A Delsarte–Yudin test of the tensor product of simplices with 3 and 6 vertices as a ground state of 1/r² on S⁹

N = 18 classical particles lie on the unit sphere in ℝ¹⁰, and r is the chord between two. The energy E sums 1/r² over all 153 pairs, and E₀ is its minimum. The candidate is the tensor products of unit vectors to the vertices of regular simplices of 3 and 6 points.

Bounds are rounded outwards (lower ones down, upper ones up). Unlike other decimals, differences from a bound (also as percentages) use its printed value, and shares of the slack are rounded so that they add up.

Inner products multiply. Changing a factor contributes −1/2 and −1/5 respectively, in 2 and 5 ways.

With t = x·y = 1 − r²/2, a pair has f(t) = 1/(2 − 2t). The zonal polynomials of S⁹ are P₁ = t, P₂ = (10t² − 1)/9, P₃ = (4t³ − t)/3, P₄ = (56t⁴ − 24t² + 1)/33, P₅ = (224t⁵ − 140t³ + 15t)/99, … Decimals are calculated from unrounded values, and then rounded.
t | partners n | f | P₂ | P₃ | P₄ | P₅
−1/2 | 2 | 1/3 | 1/6 | 0 | −1/22 | 1/33
−1/5 | 5 | 5/12 | −1/15 | 7/125 | 27/6875 | −2033/103125
1/10 | 10 | 5/9 | −1/10 | −4/125 | 29/1250 | 43/3125
So E/N = ½ Σ n f = 299/72. The candidate's structure factors S_k = 1 + Σ n P_k are S₁ = 0, S₂ = 0, S₃ = 24/25, S₄ = 1596/1375, S₅ = 1512/1375, so it's a 2-design. Any configuration's S_k are sums of squares, and for h = Σ c_k P_k,
2E/N = 18c₀ − h(1) + Σ n (f − h) + Σ_(k≥1) c_k S_k.
A bound needs h ≤ f and c₁, c₂, … ≥ 0.

Interpolating f at its own −1/2, −1/2, −1/5, −1/5, 1/10, 1/10 gives Newton coefficients 1/3, 2/9, 5/27, 25/162, 125/729, 1250/6561, and h = 29429/52488 + (235843/367416) P₁ + (6263/10206) P₂ + (16225/34992) P₃ + (15125/61236) P₄ + (6875/81648) P₅. It proves E₀/N ≥ 3.7405, and misses the candidate by (c₃S₃ + c₄S₄ + c₅S₅)/2 ≈ 0.412.

In an ideal 2-design, the 17 partners would have Σt = −1, Σt² = 4/5. Radau quadrature puts them at −1 and the root of 80t + 1, with weights 0.8, 16.2. The divided differences of f at −1, −1/80, −1/80 are
order 0: 1/4, 40/81, 40/81
order 1: 20/81, 3200/6561
order 2: 1600/6561
Newton's products expand as
t + 1 = 1 + P₁
(t + 1)(t + 1/80) = 9/80 + (81/80) P₁ + (9/10) P₂
So h = 1529/2916 + (40/81) P₁ + (160/729) P₂. The slack f − h = (1600/6561)(t + 1)(t + 1/80)²/(1 − t) is nonnegative on [−1, 1). Hence E₀/N ≥ (18c₀ − h(1))/2 = (18 × 1529/2916 − 401/324)/2, and
4.1003 ≤ E₀/N ≤ 4.1528.

These bounds differ by 0.0525, which is 7.5% of the 0.704 saved over random positions. Of the slack, 36.8% comes from t = −1/2, 27.2% from t = −1/5 and 36.0% from t = 1/10. The candidate is not a ground state: numerical descent reaches a verified E/N ≤ 4.1112, which is below the candidate's E/N by 0.0416, or 79% of the gap. So 4.1003 ≤ E₀/N ≤ 4.1112.

Lower degrees give 4.01 (degree 1, contacts at −0.059).